A wire network of eight cells at flux 1/3 per square

· 1 · · ·
· 2 3 4 5
· 2 6 7 7
2 2 6 8 ·

Equal digits mark the unit squares of one cell, and thin wires follow the cells' outlines. With f = 1/3 flux quanta per square, bound the lowest eigenvalue λ of (−i d/ds − a)², where a is the vector potential along a wire and junctions are Kirchhoff. In a superconductor, λ sets the Little–Parks shift of Tc.

Bounds are rounded outwards (lower ones down, upper ones up). Percentages come from the printed bounds.

From the picture's lower left corner, the junctions are at A(1, 3), B(2, 3), C(3, 3), D(4, 3), E(2, 2), F(3, 2), G(4, 2), H(5, 2), I(3, 1), J(4, 1), K(2, 0), L(3, 0). A ring of length P whose flux is δ from an integer costs at least (2πδ/P)². Share out each wire's kinetic energy among rings:

cells enclosed | wires | P | flux | level | share | share×level ≥
1 | AB AB′ | 4 | 1/3 | π²/36 | 1/4 | 0.0685
2 | AB AK BE EK | 10 | 4/3 | π²/225 | 1/2 | 0.0219
4 | CD CF DG FG | 4 | 1/3 | π²/36 | 1/4 | 0.0685
5 | DG DH GH | 4 | 1/3 | π²/36 | 1/4 | 0.0685
6 | EF EK FI IL KL | 6 | 2/3 | π²/81 | 1/4 | 0.0304
7 | FG FI GH HJ IJ | 6 | 2/3 | π²/81 | 1/4 | 0.0304
8 | IJ IL JL | 4 | 1/3 | π²/36 | 1/4 | 0.0685
1, 2 | AB′ AK BE EK | 12 | 5/3 | π²/324 | 1/4 | 0.0076
3, 4 | BC BE CD DG EF FG | 6 | 2/3 | π²/81 | 1/4 | 0.0304
2, 3, 6 | AB AK BC CF FI IL KL | 12 | 7/3 | π²/324 | 1/4 | 0.0076
4, 5, 7 | CD CF DH FI HJ IJ | 8 | 4/3 | π²/144 | 1/4 | 0.0171

No wire's shares may exceed 1 in all, and each wire collects share×level from every ring through it. The phase θ is for later.

wire | cells beside it | ℓ | θ = 2πf∫x dy | share used | cost per probability
AB | 1, 2 | 1 | 0 | 1 | 0.0685 + 0.0219 + 0.0076 = 0.0980
AB′ | 1 | 3 | −2π/3 | 1/2 | 0.0685 + 0.0076 = 0.0761
AK | 2 | 6 | −4π/3 | 1 | 0.0219 + 0.0076 + 0.0076 = 0.0371
BC | 3 | 1 | 0 | 1/2 | 0.0304 + 0.0076 = 0.0380
BE | 2, 3 | 1 | −4π/3 | 1 | 0.0219 + 0.0076 + 0.0304 = 0.0599
CD | 4 | 1 | 0 | 3/4 | 0.0685 + 0.0304 + 0.0171 = 0.1160
CF | 3, 4 | 1 | −2π | 3/4 | 0.0685 + 0.0076 + 0.0171 = 0.0932
DG | 4, 5 | 1 | −8π/3 | 3/4 | 0.0685 + 0.0685 + 0.0304 = 0.1674
DH | 5 | 2 | −10π/3 | 1/2 | 0.0685 + 0.0171 = 0.0856
EF | 3, 6 | 1 | 0 | 1/2 | 0.0304 + 0.0304 = 0.0608
EK | 2, 6 | 2 | −8π/3 | 1 | 0.0219 + 0.0304 + 0.0076 = 0.0599
FG | 4, 7 | 1 | 0 | 3/4 | 0.0685 + 0.0304 + 0.0304 = 0.1293
FI | 6, 7 | 1 | −2π | 1 | 0.0304 + 0.0304 + 0.0076 + 0.0171 = 0.0855
GH | 5, 7 | 1 | 0 | 1/2 | 0.0685 + 0.0304 = 0.0989
HJ | 7 | 2 | −10π/3 | 1/2 | 0.0304 + 0.0171 = 0.0475
IJ | 7, 8 | 1 | 0 | 3/4 | 0.0304 + 0.0685 + 0.0171 = 0.1160
IL | 6, 8 | 1 | −2π | 3/4 | 0.0304 + 0.0685 + 0.0076 = 0.1065
JL | 8 | 2 | −8π/3 | 1/4 | 0.0685
KL | 6 | 1 | 0 | 1/2 | 0.0304 + 0.0076 = 0.0380

The cheapest wire bounds the whole, so λ ≥ 0.0371, set by AK. From above, London's trial state has constant modulus. If its phase winds (0, 1, 0, 0, 0, 1, 1, 0) times around the cells, its loop currents 2πj obey Kirchhoff's equations, with lengths as resistances and winding − flux as the source:

4j₁ − j₂ = −1/3
−j₁ + 10j₂ − j₃ − 2j₆ = 1 − 4/3
−j₂ + 4j₃ − j₄ − j₆ = −1/3
−j₃ + 4j₄ − j₅ − j₇ = −1/3
−j₄ + 4j₅ − j₇ = −1/3
−2j₂ − j₃ + 6j₆ − j₇ − j₈ = 1 − 2/3
−j₄ − j₅ − j₆ + 6j₇ − j₈ = 1 − 2/3
−j₆ − j₇ + 4j₈ = −1/3

Thus j ≈ (−0.09749, −0.05662, −0.13462, −0.14816, −0.12124, −0.00038, −0.00346, −0.08429), and Σj×(right side) ≈ 0.2129. Times 4π², over the total length 30, this gives λ ≤ 0.2802. The windings (0, 2, 0, 0, 0, 1, 1, 0) give the next-lowest value, 0.2868.

Solving on each wire gives an exact count. The levels below k² number Σ⌊kℓ/π⌋ plus the negative pivots of the Hermitian matrix with diagonal Σ cot kℓ and off-diagonals −Σexp(iθ)/sin kℓ.

Here every kℓ is below π, so only the pivots count.

k | pivots, A to L | count
0.3675 | 2.37, 5.81, 6.46, 5.10, 4.63, 7.55, 5.50, 3.30, 6.60, 3.00, 1.72, 0.0059 | 0
0.3676 | 2.37, 5.81, 6.46, 5.10, 4.63, 7.55, 5.50, 3.30, 6.59, 3.00, 1.71, −0.0040 | 1

The count gives 0.135056 ≤ λ ≤ 0.135130. The rings reach 27% of that upper bound, and London's exceeds it by 107%.

The three methods at this and other fields:

flux f | rings' bound, best shares | λ | London's bound | windings
1/16 | 0.0256 | 0.0499 to 0.0500 | 0.0528 | (0, 0, 0, 0, 0, 0, 0, 0)
1/8 | 0.0385 | 0.0942 to 0.0943 | 0.126 | (0, 1, 0, 0, 0, 0, 0, 0)
3/16 | 0.0430 | 0.0976 to 0.0977 | 0.161 | (0, 1, 0, 0, 0, 0, 1, 0)
1/4 | 0.0594 | 0.106 to 0.107 | 0.195 | (0, 1, 0, 0, 0, 1, 1, 0)
1/3 | 0.0392 | 0.135056 to 0.135130 | 0.281 | (0, 1, 0, 0, 0, 1, 1, 0)
3/8 | 0.0671 | 0.137 to 0.138 | 0.303 | (0, 2, 0, 1, 0, 1, 1, 0)
1/2 | 0.0685 | 0.129 to 0.130 | 0.356 | (0, 2, 1, 0, 1, 1, 1, 0)